Raising a lower bound with cutting planes, one fixed square at a time: two B–H σ bonds of [H₂B···H···SiH₃]⁺ with H1 1.17 Å from B and 2.75 Å from Si

The reacting complex [H₂B···H···SiH₃]⁺, with H1 1.17 Å from B and 2.75 Å from Si, in a straight line. Bond lengths in Å: B–H4 1.16. We keep 4 electrons in 4 delocalized RHF/6-31G* orbitals, named by their main parts, and freeze the other 20. Filled in the mean field: 1 = σ(H1–B) + σ(B–H4), 2 = σ(H1–B) − σ(B–H4). Empty: 3 = σ*(H1–B) − σ*(B–H4), 4 = σ*(H1–B) + σ*(B–H4).

Let a_p and b_p remove an up and a down electron from orbital p, and E_pq = a_p†a_q + b_p†b_q. Then H = Σ h_pq E_pq + ½ Σ (pq|rs) (E_pq E_rs − δ_qr E_ps) is defined by these rounded integrals, with h_pq = h_qp and (pq|rs) = (qp|rs) = (rs|pq). Any others are set to zero. That can drop small repulsion integrals, apart from their mean field, which we add to h. With that and the rounding, this H is only a model of the active space. Energies are in millihartree.
h11 = −2120, h22 = −1929, h33 = −1301, h44 = −1158, h12 = 16, h13 = 100, h14 = −33, h23 = −21, h24 = 17, h34 = 14
(11|11) = 514, (11|22) = 459, (11|33) = 512, (11|44) = 436, (22|22) = 481, (22|33) = 454, (22|44) = 481, (33|33) = 539, (33|44) = 439, (44|44) = 528
(12|12) = 144, (13|13) = 97, (14|14) = 45, (23|23) = 69, (24|24) = 97, (34|34) = 75
(11|12) = 30, (11|13) = −24, (11|14) = 24, (11|23) = 33, (11|24) = 2, (11|34) = 14, (22|12) = −46, (22|13) = −4, (22|14) = −8, (22|23) = −14, (22|24) = 15, (22|34) = −27, (33|12) = 46, (33|13) = −14, (33|14) = 31, (33|23) = 44, (33|34) = 29, (44|12) = −75, (44|13) = −21, (44|14) = −27, (44|23) = −46, (44|24) = 5, (44|34) = −44
(12|13) = 30, (12|14) = 36, (12|23) = 69, (12|24) = −25, (12|34) = 90, (13|23) = 27, (13|24) = 52, (13|34) = 18, (14|23) = 44, (14|24) = −30, (14|34) = 33, (23|24) = −11, (23|34) = 49, (24|34) = −40

E₀ is the lowest energy of this finite-basis H for N↑ = 2 up and N↓ = 2 down electrons. Write u_p = a_p†a_p and d_p = b_p†b_p for the occupations. ⟨H⟩ is linear in the moments, the expectation values of normal-ordered products, which make up the reduced density matrices (RDMs). As H is real, we can take the state to be real, so that a product and its adjoint have the same moment. We also average every state over exchanging up and down, so that ⟨d1⟩ = ⟨u1⟩ and so on. Minimizing ⟨H⟩ over all values of the moments that meet a chosen set of necessary conditions is a semidefinite program, and gives a lower bound (the variational 2-RDM method, or bootstrap).

The N-representability conditions that we impose are:
- Sum rules: ⟨(N↑ − 2)X⟩ = ⟨(N↓ − 2)X⟩ = 0, where X is 1, a_p†a_q or b_p†b_q.
- The square O†O has ⟨O†O⟩ ≥ 0 for every real combination O of the operators in a chosen basis, so that their moment matrix ⟨A†B⟩ is positive semidefinite. It has a block for each way of changing N↑ and N↓, up to exchanging them: a†a (with b†b and 1), a†b, aa, ba, a†a†, a†b†, a and a†. Complete blocks give the P (pair), Q (hole pair) and G (particle–hole) conditions.

For a cubic operator O, the three-body terms cancel in the anticommutator {O†, O} = O†O + OO†, which we take as its square. So ⟨{O†, O}⟩ ≥ 0 is one more condition on the same moments (Erdahl). Cubic operators in the basis get blocks of their own, with entries ⟨{A†, B}⟩. The blocks are a†aa (with b†ba) and b†aa, which if complete give the T2 condition, and aaa and baa, which give T1.

This H is small enough to diagonalize, so we do that first. To make a trial state, we take the main kets of the exact lowest state, and optimize and round their amplitudes. This trial state, which we don't normalize, gives an upper bound. In its kets, pq creates the singlet pair a_p†b_q† + a_q†b_p†, and pp creates a_p†b_p†.
ψ = 1000|11 22⟩ − 59|11 44⟩ − 54|22 33⟩ − 43|11 33⟩ + 29|12 34⟩ − 22|22 44⟩ − 19|12 44⟩ + 18|12 33⟩ + 8|11 34⟩ + 7|33 44⟩ − 3|11 23⟩ − 2|13 24⟩ − |13 44⟩
Its energy is U ≈ −5578.099, and its correlation energy, counted from its first ket, is 23. The orbitals hold 1.99, 1.98, 0.01 and 0.01 electrons, each rounded separately. By the gap we mean U minus the lower bound, and by a gain or loss a rise or fall of the lower bound. We also use E₀ to judge our progress and decide when to stop.

We start with every linear and quadratic operator in the basis. The bound is then −5578.755.

Instead of enlarging the basis, we now add cutting planes: single conditions ⟨{O†, O}⟩ ≥ 0, in which O has up to 4 terms with fixed coefficients. The most violated cut on a few operators is the lowest eigenvector of their moment matrix at the minimizer. We also try 1 − θ times that matrix plus θ times the trial state's, which favours an O that nearly annihilates ψ. The eigenvectors are scaled and rounded to integers.

If the square averages to −v at the minimizer and to s in ψ, then moving the minimizer a fraction v/(v + s) of the way to ψ satisfies the cut. So its gain has the ceiling gap × v/(v + s). At each step we search the cubic operators for small sets that give a violated cut, and shortlist up to ten by cheap estimates that use ψ. We make their cuts for θ = 0, 0.5, 0.8 and 0.95, and discard any that the minimizer satisfies. We try the rest by solving again, and keep the best. Those that we show or work through are picked afterwards: the winner, and a random sample that favours cuts from the same set. Choices are made before rounding, and ties or very near ties are broken arbitrarily. Gains, losses and computed bounds follow from the rounded gaps, so a very small gain or loss shows as zero. Moments, matrix entries, weights and other diagnostics are each rounded from unrounded values, so they can disagree in the last digits, or show as zero when small. Numbers are computed in floating point unless they are called proved. Proved bounds are rounded outwards, and the windows between them come from the printed numbers, as do percentages. By the minimizer we mean the optimal moments, taken near their analytic centre if they aren't unique.

The dual solution is a certificate: it writes ⟨H⟩ as the bound plus nonnegative terms, such as weighted squares. A term's slack is its value in ψ, so the slacks add up to the gap and show where the bound, or ψ, falls short. In a tight certificate, an operator's square can therefore have a large weight only if the operator nearly annihilates ψ. A certificate's split into squares isn't unique, so squares that we quote in different places can come from different splits.

Step 1. The gap is 0.656. We try 26 cuts, and show 8.
The minimizer has ⟨a1†b4†b3a2⟩ = −0.0036 (−0.0031 in ψ; coefficient 360 in ⟨H⟩, counting every term with this moment) and ⟨a1†b2†b1a2⟩ = 0.0019 (0.0024 in ψ; coefficient 288 in ⟨H⟩). For A = b1†a4a1, B = b1†a3a2, C = b2†a4a2 and D = b2†a4a1,
⟨{A†, A}⟩ = ⟨u1⟩ + ⟨u1u4⟩ − ⟨u1d1⟩ − ⟨u1d4⟩ = 0.0019
⟨{A†, B}⟩ = ⟨a1†a4†a3a2⟩ = −0.00353, ⟨{B†, B}⟩ = ⟨u1⟩ − ⟨u1d2⟩ − ⟨u1d3⟩ + ⟨u2u3⟩ = 0.0070
⟨{A†, C}⟩ = −⟨a1†b2†b1a2⟩ = −0.00194, ⟨{B†, C}⟩ = −⟨a1†b4†b3a2⟩ = 0.00361, ⟨{C†, C}⟩ = ⟨u2⟩ + ⟨u2u4⟩ − ⟨u2d2⟩ − ⟨u2d4⟩ = 0.00186
⟨{A†, D}⟩ = ⟨a1†a2⟩ − ⟨d1a1†a2⟩ − ⟨d4a1†a2⟩ = −0.00208, ⟨{B†, D}⟩ = 0, ⟨{C†, D}⟩ = ⟨u4a1†a2⟩ − ⟨d2a1†a2⟩ = 0.00208, ⟨{D†, D}⟩ = ⟨u2⟩ + ⟨u1u4⟩ − ⟨u1d2⟩ − ⟨u2d4⟩ = 0.0070
In ψ, these entries are 0.00257; −0.00331, 0.00637; −0.00245, 0.00309, 0.00234; −0.00231, 0, 0.00229, 0.00637.
θ | O | ⟨{O†, O}⟩ | in ψ | ceiling | gain
0 | 2A + 2B − 2C + D | −0.0082 | 0.0015 | 0.55 | 0.306
0.5 | 5C − 4A − 4B − 3D | −0.040 | 0.0032 | 0.61 | 0.286
0.8 | 8C − 7A − 7B − 5D | −0.11 | 0.006 | 0.62 | 0.307
0.95 | 4A + 4B − 4C + 3D | −0.031 | 0.0010 | 0.64 | 0.292
0.5 | 4 b3†a3a2 + 3 b3†a4a1 + 3 b4†a3a1 + 2 b4†a3a2 | −0.023 | 0.0024 | 0.59 | 0.259
0.8 | 8 b2a3a1 + 7 b1a4a1 + 7 b1a3a2 + 5 b2a3a2 | −0.11 | 0.006 | 0.62 | 0.307
0.95 | 11 b4a3a2 + 6 b4a4a1 + 5 b4a3a1 − b3a4a2 | −0.058 | 0.0030 | 0.62 | 0.145
0 | 4 b3a4a2 + 2 b4a4a1 − b4a4a2 | −0.010 | 0.0020 | 0.55 | 0.195
We keep the square of 8 b2†a4a2 − 7 b1†a4a1 − 7 b1†a3a2 − 5 b2†a4a1. Since b2†a4a1 takes an electron from the nearly empty orbital 4, and its adjoint puts an electron into the nearly full σ(H1–B) + σ(B–H4), both nearly annihilate ψ, and its square averages to only 0.0064 there.

Step 2. The gap is 0.349. We try 22 cuts, and show 7.
Terms with most slack, taking at most one from each block: the square of a1†a2 + b1†b2 + 0.89 a3†a4 + 0.94 + … with weight 106 has 0.14; the square of a2†b3 − 0.87 a1†b2 + 0.8 a1†b4 − 0.72 a2†b1 + … with weight 101 has 0.06.
The minimizer has ⟨a1†b3†b4a2⟩ = −0.0017 (−0.0021 in ψ; coefficient 360 in ⟨H⟩). For A = b1†a4a2, B = b2†a4a1, C = b2†a3a2 and D = b2†a3a1,
⟨{A†, A}⟩ = ⟨u1⟩ − ⟨u1d2⟩ − ⟨u1d4⟩ + ⟨u2u4⟩ = 0.0017
⟨{A†, B}⟩ = −⟨a1†b1†b2a2⟩ = −0.00366, ⟨{B†, B}⟩ = ⟨u2⟩ + ⟨u1u4⟩ − ⟨u1d2⟩ − ⟨u2d4⟩ = 0.00615
⟨{A†, C}⟩ = −⟨a1†b3†b4a2⟩ = 0.00173, ⟨{B†, C}⟩ = ⟨a1†a4†a3a2⟩ = −0.00341, ⟨{C†, C}⟩ = ⟨u2⟩ + ⟨u2u3⟩ − ⟨u2d2⟩ − ⟨u2d3⟩ = 0.00231
⟨{A†, D}⟩ = 0, ⟨{B†, D}⟩ = ⟨u1a3†a4⟩ − ⟨d2a3†a4⟩ = −0.00049, ⟨{C†, D}⟩ = ⟨u3a1†a2⟩ − ⟨d2a1†a2⟩ = −0.00096, ⟨{D†, D}⟩ = ⟨u2⟩ + ⟨u1u3⟩ − ⟨u1d2⟩ − ⟨u2d3⟩ = 0.00168
In ψ, these entries are 0.002373; −0.00357, 0.006373; 0.002137, −0.003313, 0.00257; 0, −0.000805, −0.00093, 0.002364.
θ | O | ⟨{O†, O}⟩ | in ψ | ceiling | gain
0 | 4A + 4B + 3C + 2D | −0.024 | 0.0060 | 0.279 | 0.103
0.5 | 4B + 4C + 3A + 3D | −0.024 | 0.0037 | 0.30 | 0.135
0.8 | 6C + 5B + 4D + 2A | −0.031 | 0.0034 | 0.31 | 0.151
0.95 | 5C + 3D + 3B | −0.012 | 0.0011 | 0.32 | 0.111
0.95 | 5 b1†a4a1 + 3 b1†a3a2 − 3 b1†a4a2 | −0.012 | 0.0012 | 0.32 | 0.100
0.8 | 5 b2†a3a1 + 3 b1†a3a2 | −0.012 | 0.0093 | 0.197 | 0.047
0 | 4 b1a4a1 − 4 b2a4a2 + 3 b1a3a2 + 2 b1a3a1 | −0.024 | 0.0059 | 0.280 | 0.114
We keep the square of 6 b2†a3a2 + 5 b2†a4a1 + 4 b2†a3a1 + 2 b1†a4a2. Since b1†a4a2 puts an electron into the nearly full σ(H1–B) + σ(B–H4), and its adjoint puts an electron into the nearly full σ(H1–B) − σ(B–H4), both nearly annihilate ψ, and its square averages to only 0.0024 there.

Step 3. The gap is 0.198. We try 26 cuts, and show 8.
Terms with most slack: the square of a2†a3 + b2†b3 + 0.84 a1†a2 + 0.84 b1†b2 + … with weight 69 has 0.05; the square of b2†a3a2 + 0.83 b2†a4a1 + 0.67 b2†a3a1 + 0.33 b1†a4a2 with weight 283 has 0.027; the square of b2†a4a2 − 0.88 b1†a4a1 − 0.88 b1†a3a2 − 0.62 b2†a4a1 with weight 247 has 0.023.
The minimizer has ⟨a1†b4†b3a2⟩ = −0.00344 (−0.00309 in ψ; coefficient 360 in ⟨H⟩) and ⟨u4⟩ = 0.00678 (0.00652 in ψ). For A = b4a3a1, B = b3a3a2 and C = b3a4a2,
⟨{A†, A}⟩ = 1 − ⟨u1⟩ − ⟨u3⟩ − ⟨u4⟩ + ⟨u1u3⟩ + ⟨u1d4⟩ + ⟨u3d4⟩ = 0.001783
⟨{A†, B}⟩ = ⟨a1†b4†b3a2⟩ = −0.003437, ⟨{B†, B}⟩ = 1 − ⟨u2⟩ − 2⟨u3⟩ + ⟨u2u3⟩ + ⟨u2d3⟩ + ⟨u3d3⟩ = 0.00701
⟨{A†, C}⟩ = 0, ⟨{B†, C}⟩ = −⟨a3†a4⟩ + ⟨u2a3†a4⟩ + ⟨d3a3†a4⟩ = 0.00142, ⟨{C†, C}⟩ = 1 − ⟨u2⟩ − ⟨u3⟩ − ⟨u4⟩ + ⟨u2u4⟩ + ⟨u2d3⟩ + ⟨u3d4⟩ = 0.0019
In ψ, these entries are 0.001722; −0.00309, 0.006985; 0, 0.001524, 0.001731.
θ | O | ⟨{O†, O}⟩ | in ψ | ceiling | gain
0 | 5A + 3B − 2C | −0.0049 | 0.0019 | 0.143 | 0.010
0.5 | 7A + 4B − 3C | −0.010 | 0.0021 | 0.164 | 0.012
0.8 | 9A + 5B − 4C | −0.016 | 0.0027 | 0.169 | 0.012
0.95 | 11A + 6B − 5C | −0.023 | 0.0038 | 0.170 | 0.011
0 | 14 b1†a2a1 + b3†a4a1 | −0.014 | 0.0025 | 0.168 | 0.006
0.5 | 6 b4†a4a2 − 5 b3†a4a1 − 4 b3†a3a1 − 3 b3†a3a2 | −0.015 | 0.0027 | 0.168 | 0.019
0.8 | 5 b3a4a2 + 3 b4a4a1 − 2 b3a3a1 − 2 b3a3a2 | −0.0051 | 0.0011 | 0.163 | 0.013
0.5 | 18 b1a4a3 + b3a3a2 | −0.024 | 0.0018 | 0.184 | 0.007
We keep the square of 6 b4†a4a2 − 5 b3†a4a1 − 4 b3†a3a1 − 3 b3†a3a2.

Step 4. The gap is 0.179. We try 23 cuts, and show 8.
The minimizer has ⟨u3d4⟩ = 0.00213 (0.00189 in ψ) and ⟨a1†b3†b4a2⟩ = −0.00193 (−0.00214 in ψ; coefficient 360 in ⟨H⟩). For A = b4†a4a1, B = b4†a3a2, C = b3†a4a2 and D = b3†a4a1,
⟨{A†, A}⟩ = ⟨u4⟩ + ⟨u1u4⟩ − ⟨u1d4⟩ − ⟨u4d4⟩ = 0.001932
⟨{A†, B}⟩ = ⟨a1†a4†a3a2⟩ = −0.0034566, ⟨{B†, B}⟩ = ⟨u4⟩ + ⟨u2u3⟩ − ⟨u2d4⟩ − ⟨u3d4⟩ = 0.007122
⟨{A†, C}⟩ = −⟨a1†b3†b4a2⟩ = 0.001928, ⟨{B†, C}⟩ = −⟨a3†b3†b4a4⟩ = −0.003004, ⟨{C†, C}⟩ = ⟨u3⟩ + ⟨u2u4⟩ − ⟨u2d3⟩ − ⟨u3d4⟩ = 0.002642
⟨{A†, D}⟩ = ⟨a3†a4⟩ − ⟨d1a3†a4⟩ − ⟨d4a3†a4⟩ = 0.001386, ⟨{B†, D}⟩ = 0, ⟨{C†, D}⟩ = ⟨u4a1†a2⟩ − ⟨d3a1†a2⟩ = 0.003076, ⟨{D†, D}⟩ = ⟨u3⟩ + ⟨u1u4⟩ − ⟨u1d3⟩ − ⟨u3d4⟩ = 0.00713
In ψ, these entries are 0.001959; −0.003313, 0.006986; 0.002137, −0.00300, 0.00298; 0.001597, 0, 0.00324, 0.006985.
θ | O | ⟨{O†, O}⟩ | in ψ | ceiling | gain
0 | 10A + 8B + 7C − 5D | −0.017 | 0.010 | 0.113 | 0.010
0.5 | 15A + 10B + 7C − 6D | −0.027 | 0.012 | 0.124 | 0.013
0.8 | 15A + 9B − 5D + 4C | −0.017 | 0.0057 | 0.134 | 0.008
0.95 | 16A + 9B − 5D + 3C | −0.013 | 0.0051 | 0.129 | 0.004
0.95 | 12 b2†a2a1 − 11 b1†a3a1 + 8 b2†a4a1 − 7 b2†a4a2 | −0.026 | 0.0041 | 0.155 | 0.006
0.95 | 12 b2a4a3 + 11 b1a4a2 + 8 b2a3a2 + 7 b2a3a1 | −0.026 | 0.0041 | 0.155 | 0.006
0 | 10 b4a3a2 + 8 b4a4a1 − 7 b3a3a1 − 5 b3a3a2 | −0.017 | 0.010 | 0.113 | 0.010
0.8 | 15 b2a4a3 + 9 b1a4a2 + 5 b2a3a2 − 4 b2a4a2 | −0.021 | 0.0092 | 0.124 | 0.004
We keep the square of 15 b4†a4a1 + 10 b4†a3a2 + 7 b3†a4a2 − 6 b3†a4a1.

Step 5. The gap is 0.166. We try 17 cuts, and show 5.
Slack in each block or other part of the certificate, leaving out any that rounds to zero: a†a 0.076, a†b 0.010, aa 0.001, ba 0.010, a†a† 0.001, a†b† 0.017, cuts 0.051.
The minimizer has ⟨u3d4⟩ = 0.00212 (0.00189 in ψ). For A = b3†a3a2, B = b3†a4a3, C = b3†a4a1 and D = b3†a4a2,
⟨{A†, A}⟩ = ⟨u3⟩ + ⟨u2u3⟩ − ⟨u2d3⟩ − ⟨u3d3⟩ = 0.002067
⟨{A†, B}⟩ = −⟨u3a2†a4⟩ + ⟨d3a2†a4⟩ = −0.000117, ⟨{B†, B}⟩ = ⟨u3⟩ + ⟨u3u4⟩ − ⟨u3d3⟩ − ⟨u3d4⟩ = 0.00001
⟨{A†, C}⟩ = ⟨a1†a4†a3a2⟩ = −0.003496, ⟨{B†, C}⟩ = ⟨u4a1†a3⟩ − ⟨d3a1†a3⟩ = −0.000035, ⟨{C†, C}⟩ = ⟨u3⟩ + ⟨u1u4⟩ − ⟨u1d3⟩ − ⟨u3d4⟩ = 0.00701
⟨{A†, D}⟩ = ⟨u2a3†a4⟩ − ⟨d3a3†a4⟩ = −0.000813, ⟨{B†, D}⟩ = ⟨u4a2†a3⟩ − ⟨d3a2†a3⟩ = −0.00009, ⟨{C†, D}⟩ = ⟨u4a1†a2⟩ − ⟨d3a1†a2⟩ = 0.003116, ⟨{D†, D}⟩ = ⟨u3⟩ + ⟨u2u4⟩ − ⟨u2d3⟩ − ⟨u3d4⟩ = 0.00278
In ψ, these entries are 0.0019597; −0.0000523, 0.0000178; −0.0033129, 0.0000049, 0.0069848; −0.000792, −0.0001085, 0.00324, 0.002977.
θ | O | ⟨{O†, O}⟩ | in ψ | ceiling | gain
0 | 7A + 7B + 5C − 3D | −0.012 | 0.0022 | 0.140 | 0.006
0.5 | 9A + 9B + 6C − 4D | −0.020 | 0.0028 | 0.146 | 0.006
0.8 | 9A + 7B + 6C − 4D | −0.016 | 0.0023 | 0.145 | 0.007
0.8 | 22 b3†a4a3 − 7 b1†a4a1 − 5 b1†a3a2 + 4 b1†a4a2 | −0.020 | 0.0074 | 0.121 | 0.004
0 | 11 b3a2a1 − 9 b1a3a2 − 6 b1a4a1 − 5 b1a3a1 | −0.012 | 0.0061 | 0.110 | 0.005
We keep the square of 9 b3†a3a2 + 7 b3†a4a3 + 6 b3†a4a1 − 4 b3†a4a2.

Step 6. The gap is 0.159. We try 16 cuts, and show 6.
For A = b3a4a2, B = b4a4a1, C = b3a3a1 and D = b3a3a2,
⟨{A†, A}⟩ = 1 − ⟨u2⟩ − ⟨u3⟩ − ⟨u4⟩ + ⟨u2u4⟩ + ⟨u2d3⟩ + ⟨u3d4⟩ = 0.001818
⟨{A†, B}⟩ = ⟨a1†b4†b3a2⟩ = −0.003241, ⟨{B†, B}⟩ = 1 − ⟨u1⟩ − 2⟨u4⟩ + ⟨u1u4⟩ + ⟨u1d4⟩ + ⟨u4d4⟩ = 0.006896
⟨{A†, C}⟩ = ⟨a1†a3†a4a2⟩ = −0.001914, ⟨{B†, C}⟩ = ⟨a3†b3†b4a4⟩ = 0.002955, ⟨{C†, C}⟩ = 1 − ⟨u1⟩ − 2⟨u3⟩ + ⟨u1u3⟩ + ⟨u1d3⟩ + ⟨u3d3⟩ = 0.00271
⟨{A†, D}⟩ = −⟨a3†a4⟩ + ⟨u2a3†a4⟩ + ⟨d3a3†a4⟩ = 0.0014314, ⟨{B†, D}⟩ = 0, ⟨{C†, D}⟩ = −⟨a1†a2⟩ + ⟨u3a1†a2⟩ + ⟨d3a1†a2⟩ = −0.00308, ⟨{D†, D}⟩ = 1 − ⟨u2⟩ − 2⟨u3⟩ + ⟨u2u3⟩ + ⟨u2d3⟩ + ⟨u3d3⟩ = 0.00691
In ψ, these entries are 0.001731; −0.003090, 0.0069858; −0.002009, 0.0029993, 0.0029766; 0.0015238, 0, −0.00324, 0.006985.
θ | O | ⟨{O†, O}⟩ | in ψ | ceiling | gain
0 | 8A + 6B − 5C − 4D | −0.0072 | 0.0054 | 0.091 | 0.002
0.5 | 14A + 9B − 6C − 6D | −0.015 | 0.0094 | 0.098 | 0.002
0.8 | 14A + 8B − 5D − 4C | −0.011 | 0.0066 | 0.099 | 0.002
0.95 | 19A + 10B − 6D − 4C | −0.013 | 0.011 | 0.086 | 0.001
0.5 | 10 b1†a3a1 − 10 b2†a2a1 − 7 b2†a4a1 + 6 b2†a4a2 | −0.025 | 0.0039 | 0.138 | 0.008
0.8 | 11 b1a4a2 + 11 b2a4a3 + 8 b2a3a2 + 7 b2a3a1 | −0.030 | 0.0040 | 0.140 | 0.008
We keep the square of 10 b1†a3a1 − 10 b2†a2a1 − 7 b2†a4a1 + 6 b2†a4a2.

Step 7. The gap is 0.151. We try 20 cuts, and show 8.
The minimizer has ⟨a2†a4⟩ = −0.0006 (0.0000 in ψ; coefficient 68 in ⟨H⟩). For A = b3a2a1, B = b4a3a2, C = b4a4a1 and D = b3a4a1,
⟨{A†, A}⟩ = 1 − ⟨u1⟩ − ⟨u2⟩ − ⟨u3⟩ + ⟨u1u2⟩ + ⟨u1d3⟩ + ⟨u2d3⟩ = 0.000015
⟨{A†, B}⟩ = −⟨a1†b3†b4a3⟩ = −0.000053, ⟨{B†, B}⟩ = 1 − ⟨u2⟩ − ⟨u3⟩ − ⟨u4⟩ + ⟨u2u3⟩ + ⟨u2d4⟩ + ⟨u3d4⟩ = 0.002115
⟨{A†, C}⟩ = ⟨a2†b3†b4a4⟩ = 0.000303, ⟨{B†, C}⟩ = ⟨a1†a4†a3a2⟩ = −0.003485, ⟨{C†, C}⟩ = 1 − ⟨u1⟩ − 2⟨u4⟩ + ⟨u1u4⟩ + ⟨u1d4⟩ + ⟨u4d4⟩ = 0.00690
⟨{A†, D}⟩ = −⟨a2†a4⟩ + ⟨u1a2†a4⟩ + ⟨d3a2†a4⟩ = −0.000037, ⟨{B†, D}⟩ = 0, ⟨{C†, D}⟩ = −⟨a3†a4⟩ + ⟨d1a3†a4⟩ + ⟨d4a3†a4⟩ = −0.00151, ⟨{D†, D}⟩ = 1 − ⟨u1⟩ − ⟨u3⟩ − ⟨u4⟩ + ⟨u1u4⟩ + ⟨u1d3⟩ + ⟨u3d4⟩ = 0.00209
In ψ, these entries are 0.0000178; −0.0000838, 0.001959; 0.0001923, −0.003313, 0.006986; −0.000052, 0, −0.001597, 0.00196.
θ | O | ⟨{O†, O}⟩ | in ψ | ceiling | gain
0 | 8A − 6B − 4C − 3D | −0.010 | 0.0020 | 0.126 | 0.006
0.5 | 7A − 5B − 3C − 2D | −0.0066 | 0.0013 | 0.126 | 0.005
0.8 | 12A − 8B − 5C − 4D | −0.018 | 0.0030 | 0.129 | 0.005
0.95 | 12A − 6B − 4C − 3D | −0.015 | 0.0025 | 0.129 | 0.005
0 | 6 b1†a4a1 − 6 b3†a4a3 + 5 b1†a3a2 + 4 b1†a3a1 | −0.0062 | 0.0019 | 0.116 | 0.007
0.8 | 14 b3†a3a1 − 8 b4†a3a2 + 5 b3†a4a1 − 4 b3†a4a2 | −0.010 | 0.0066 | 0.091 | 0.003
0.95 | 12 b3†a4a3 − 6 b4†a4a1 − 4 b4†a3a2 − 3 b3†a3a2 | −0.015 | 0.0025 | 0.129 | 0.005
0 | 6 b3a2a1 − 6 b1a3a2 − 5 b1a4a1 + 4 b1a4a2 | −0.0062 | 0.0019 | 0.116 | 0.007
We keep the square of 6 b1†a4a1 − 6 b3†a4a3 + 5 b1†a3a2 + 4 b1†a3a1.

Step 8. The gap is 0.144. We try 17 cuts, and show 5.
The minimizer has ⟨u3d4⟩ = 0.00210 (0.00189 in ψ). For A = b4†a4a2, B = b3†a4a1 and C = b3†a4a2,
⟨{A†, A}⟩ = ⟨u4⟩ + ⟨u2u4⟩ − ⟨u2d4⟩ − ⟨u4d4⟩ = 0.00177
⟨{A†, B}⟩ = −⟨a1†b4†b3a2⟩ = 0.003226, ⟨{B†, B}⟩ = ⟨u3⟩ + ⟨u1u4⟩ − ⟨u1d3⟩ − ⟨u3d4⟩ = 0.00700
⟨{A†, C}⟩ = ⟨a3†a4⟩ − ⟨d2a3†a4⟩ − ⟨d4a3†a4⟩ = 0.000723, ⟨{B†, C}⟩ = ⟨u4a1†a2⟩ − ⟨d3a1†a2⟩ = 0.003147, ⟨{C†, C}⟩ = ⟨u3⟩ + ⟨u2u4⟩ − ⟨u2d3⟩ − ⟨u3d4⟩ = 0.00280
In ψ, these entries are 0.001722; 0.003090, 0.006985; 0.000719, 0.00324, 0.002977.
θ | O | ⟨{O†, O}⟩ | in ψ | ceiling | gain
0 | 6A − 4B + 3C | −0.0034 | 0.00035 | 0.131 | 0.007
0.8 | 14 b3†a4a3 − 13 b4†a4a2 + 7 b3†a4a1 − 5 b4†a4a1 | −0.035 | 0.0032 | 0.132 | 0.006
0.5 | 6 b3†a4a3 − 5 b4†a4a1 − 3 b4†a3a2 − 2 b3†a3a2 | −0.0057 | 0.0011 | 0.121 | 0.004
0.5 | 7 b4†a4a2 + 6 b3†a3a2 − 6 b3†a4a3 | −0.0071 | 0.00068 | 0.131 | 0.004
0.8 | 14 b3a2a1 + 13 b4a3a1 + 7 b3a3a2 − 5 b4a3a2 | −0.035 | 0.0032 | 0.132 | 0.006
We keep the square of 6 b4†a4a2 − 4 b3†a4a1 + 3 b3†a4a2.

Step 9. The gap is 0.137. We try 10 cuts, and show 6.
Terms with most slack: the square of a2†a3 + b2†b3 + 0.8 a1†a4 + 0.8 b1†b4 + … with weight 121 has 0.032; the square of b4†a4a1 + 0.67 b4†a3a2 + 0.47 b3†a4a2 − 0.4 b3†a4a1 with weight 282 has 0.015.
The minimizer has ⟨u3d4⟩ = 0.00215 (0.00189 in ψ). For A = b3†a4a3, B = b4†a4a1, C = b4†a3a2 and D = b4†a3a1,
⟨{A†, A}⟩ = ⟨u3⟩ + ⟨u3u4⟩ − ⟨u3d3⟩ − ⟨u3d4⟩ = 0
⟨{A†, B}⟩ = −⟨a1†b3†b4a3⟩ = −0.000035, ⟨{B†, B}⟩ = ⟨u4⟩ + ⟨u1u4⟩ − ⟨u1d4⟩ − ⟨u4d4⟩ = 0.00207
⟨{A†, C}⟩ = ⟨a2†b3†b4a4⟩ = 0.00032, ⟨{B†, C}⟩ = ⟨a1†a4†a3a2⟩ = −0.00345, ⟨{C†, C}⟩ = ⟨u4⟩ + ⟨u2u3⟩ − ⟨u2d4⟩ − ⟨u3d4⟩ = 0.00693
⟨{A†, D}⟩ = ⟨a1†b3†b4a4⟩ = −0.00016, ⟨{B†, D}⟩ = ⟨u1a3†a4⟩ − ⟨d4a3†a4⟩ = 0.00082, ⟨{C†, D}⟩ = ⟨u3a1†a2⟩ − ⟨d4a1†a2⟩ = −0.00313, ⟨{D†, D}⟩ = ⟨u4⟩ + ⟨u1u3⟩ − ⟨u1d4⟩ − ⟨u3d4⟩ = 0.00271
In ψ, these entries are 0.000018; −0.0000838, 0.001959; 0.0001923, −0.003313, 0.006986; −0.0000986, 0.000792, −0.00324, 0.002985.
θ | O | ⟨{O†, O}⟩ | in ψ | ceiling | gain
0 | 5A − 4B − 3C − 2D | −0.0059 | 0.00044 | 0.127 | 0.009
0.8 | 4A − 4B − 3C − 2D | −0.0049 | 0.00037 | 0.127 | 0.010
0.5 | 6 b3†a3a1 − 4 b4†a3a2 − 3 b4†a3a1 | −0.0024 | 0.00076 | 0.104 | 0.002
0.95 | 15 b3†a4a3 − b4†a4a1 − b4†a3a2 | −0.0068 | 0.0031 | 0.094 | 0.001
0.8 | 4 b3a2a1 − 4 b4a3a2 − 3 b4a4a1 + 2 b4a4a2 | −0.0049 | 0.00037 | 0.127 | 0.010
0 | 6 b3a4a2 + 4 b4a4a1 − 3 b4a4a2 | −0.0024 | 0.00076 | 0.104 | 0.002
We keep the square of 4 b3†a4a3 − 4 b4†a4a1 − 3 b4†a3a2 − 2 b4†a3a1.

Step 10. The gap is 0.127. We try 17 cuts, and show 6.
The minimizer has ⟨u2a1†a3⟩ = 0.0005 (0.0001 in ψ; coefficient −292 in ⟨H⟩). For A = b2†a4a2, B = b1†a2a1, C = b1†a3a2 and D = b2†a4a1,
⟨{A†, A}⟩ = ⟨u2⟩ + ⟨u2u4⟩ − ⟨u2d2⟩ − ⟨u2d4⟩ = 0.002459
⟨{A†, B}⟩ = ⟨a1†b2†b1a4⟩ = 0.000154, ⟨{B†, B}⟩ = ⟨u1⟩ + ⟨u1u2⟩ − ⟨u1d1⟩ − ⟨u1d2⟩ = 0.000034
⟨{A†, C}⟩ = −⟨a1†b4†b3a2⟩ = 0.003241, ⟨{B†, C}⟩ = ⟨d1a1†a3⟩ − ⟨u2a1†a3⟩ = 0.000071, ⟨{C†, C}⟩ = ⟨u1⟩ − ⟨u1d2⟩ − ⟨u1d3⟩ + ⟨u2u3⟩ = 0.00626
⟨{A†, D}⟩ = ⟨u4a1†a2⟩ − ⟨d2a1†a2⟩ = 0.00224, ⟨{B†, D}⟩ = −⟨a1†b4†b2a2⟩ = 0.000131, ⟨{C†, D}⟩ = 0, ⟨{D†, D}⟩ = ⟨u2⟩ + ⟨u1u4⟩ − ⟨u1d2⟩ − ⟨u2d4⟩ = 0.00624
In ψ, these entries are 0.0023434; 0.0000286, 0.000009; 0.003090, 0.000058, 0.006372; 0.002293, 0, 0, 0.006373.
θ | O | ⟨{O†, O}⟩ | in ψ | ceiling | gain
0 | 6A − 5B − 3C − 2D | −0.0043 | 0.0012 | 0.099 | 0.003
0.8 | 14B − 14A + 7C + 5D | −0.026 | 0.0061 | 0.103 | 0.002
0.95 | 21B − 11A + 5C + 4D | −0.019 | 0.0061 | 0.096 | 0.001
0.8 | 15 b3†a4a3 − 11 b4†a4a2 + 5 b3†a4a1 + 2 b4†a3a2 | −0.022 | 0.0030 | 0.112 | 0.001
0.8 | 9 b3a2a1 + 9 b4a3a1 − 8 b3a4a1 | −0.0089 | 0.0010 | 0.114 | 0.001
0.8 | 15 b3a2a1 + 11 b4a3a1 + 5 b3a3a2 + 2 b4a4a1 | −0.022 | 0.0030 | 0.112 | 0.001
We keep the square of 6 b2†a4a2 − 5 b1†a2a1 − 3 b1†a3a2 − 2 b2†a4a1.

Step 11. The gap is 0.124. We try 14 cuts, and show 7.
The minimizer has ⟨u2a1†a3⟩ = 0.0006 (0.0001 in ψ; coefficient −292 in ⟨H⟩) and ⟨u3⟩ = 0.00745 (0.00724 in ψ). For A = b3a2a1, B = b4a3a1, C = b3a3a2 and D = b4a4a1,
⟨{A†, A}⟩ = 1 − ⟨u1⟩ − ⟨u2⟩ − ⟨u3⟩ + ⟨u1u2⟩ + ⟨u1d3⟩ + ⟨u2d3⟩ = 0.000017
⟨{A†, B}⟩ = ⟨a2†b3†b4a3⟩ = −0.000129, ⟨{B†, B}⟩ = 1 − ⟨u1⟩ − ⟨u3⟩ − ⟨u4⟩ + ⟨u1u3⟩ + ⟨u1d4⟩ + ⟨u3d4⟩ = 0.001891
⟨{A†, C}⟩ = ⟨a1†a3⟩ − ⟨u2a1†a3⟩ − ⟨d3a1†a3⟩ = 0.000001, ⟨{B†, C}⟩ = ⟨a1†b4†b3a2⟩ = −0.003254, ⟨{C†, C}⟩ = 1 − ⟨u2⟩ − 2⟨u3⟩ + ⟨u2u3⟩ + ⟨u2d3⟩ + ⟨u3d3⟩ = 0.00690
⟨{A†, D}⟩ = ⟨a2†b3†b4a4⟩ = 0.000273, ⟨{B†, D}⟩ = −⟨a3†a4⟩ + ⟨u1a3†a4⟩ + ⟨d4a3†a4⟩ = −0.00152, ⟨{C†, D}⟩ = 0, ⟨{D†, D}⟩ = 1 − ⟨u1⟩ − 2⟨u4⟩ + ⟨u1u4⟩ + ⟨u1d4⟩ + ⟨u4d4⟩ = 0.0069
In ψ, these entries are 0.0000178; −0.0000523, 0.001722; 0.000005, −0.003090, 0.006985; 0.000192, −0.001524, 0, 0.00699.
θ | O | ⟨{O†, O}⟩ | in ψ | ceiling | gain
0 | 7A + 6B + 3C + D | −0.0044 | 0.0017 | 0.089 | 0.000
0.5 | 14A + 11B + 5C + 2D | −0.017 | 0.0028 | 0.106 | 0.000
0.8 | 15A + 11B + 5C + 2D | −0.018 | 0.0030 | 0.106 | 0.000
0.95 | 16A + 11B + 5C + 2D | −0.019 | 0.0032 | 0.106 | 0.000
0.5 | 8 b4†a3a2 + 6 b4†a3a1 + 6 b4†a4a1 − 5 b3†a3a1 | −0.0076 | 0.0024 | 0.094 | 0.009
0.5 | 14 b3†a4a3 − 11 b4†a4a2 + 5 b3†a4a1 + 2 b4†a3a2 | −0.017 | 0.0028 | 0.106 | 0.000
0.8 | 7 b4a4a1 + 7 b4a3a2 − 5 b4a4a2 + 3 b3a4a2 | −0.0054 | 0.0014 | 0.098 | 0.008
We keep the square of 8 b4†a3a2 + 6 b4†a3a1 + 6 b4†a4a1 − 5 b3†a3a1.

Steps 12 and 13, showing only what we keep:
step | gap | θ | O | ⟨{O†, O}⟩ | in ψ | ceiling | gain
12 | 0.115 | 0 | 11 b4†a4a2 − 10 b3†a4a3 − 5 b3†a4a1 − 2 b4†a3a2 | −0.012 | 0.0024 | 0.096 | 0.002
13 | 0.113 | 0.5 | 13 b1†a3a1 − 12 b2†a4a1 − 10 b2†a3a2 + 8 b1†a3a2 | −0.020 | 0.0084 | 0.080 | 0.004

With 13 cuts, the bound is −5578.208 and the gap is 0.109. We stop here, because our limited search finds no candidate that gains much, though a wider one might. These are the cuts' weights in the final certificate, and what each is now worth:
step | gain when added | weight now | loss if removed now
1 | 0.307 | 0 | 0.000
2 | 0.151 | 0 | 0.000
3 | 0.019 | 0.79 | 0.002
4 | 0.013 | 1.2 | 0.025
5 | 0.007 | 0.42 | 0.002
6 | 0.008 | 0.51 | 0.007
7 | 0.007 | 2.9 | 0.009
8 | 0.007 | 2.7 | 0.002
9 | 0.010 | 4.5 | 0.014
10 | 0.003 | 0.72 | 0.001
11 | 0.009 | 2.2 | 0.013
12 | 0.002 | 0.21 | 0.001
13 | 0.004 | 0.36 | 0.004
Putting the cuts' terms into the basis instead (19 more operators), so that the solver can choose the coefficients, leaves a gap of 0.052.

Completing every cubic block would leave a gap of 0.014.

The sum-of-squares certificate for the conditions that we chose, rounded to rational numbers and verified in exact arithmetic, proves E₀ ≥ −5578.208.

With the trial state, we have proved −5578.208 ≤ E₀ ≤ −5578.098, a window of 0.110, or 0.48% of ψ's correlation energy. Our earlier diagonalization gave E₀ ≈ −5578.113, so the lower bound is off by 0.095 and the upper by 0.015.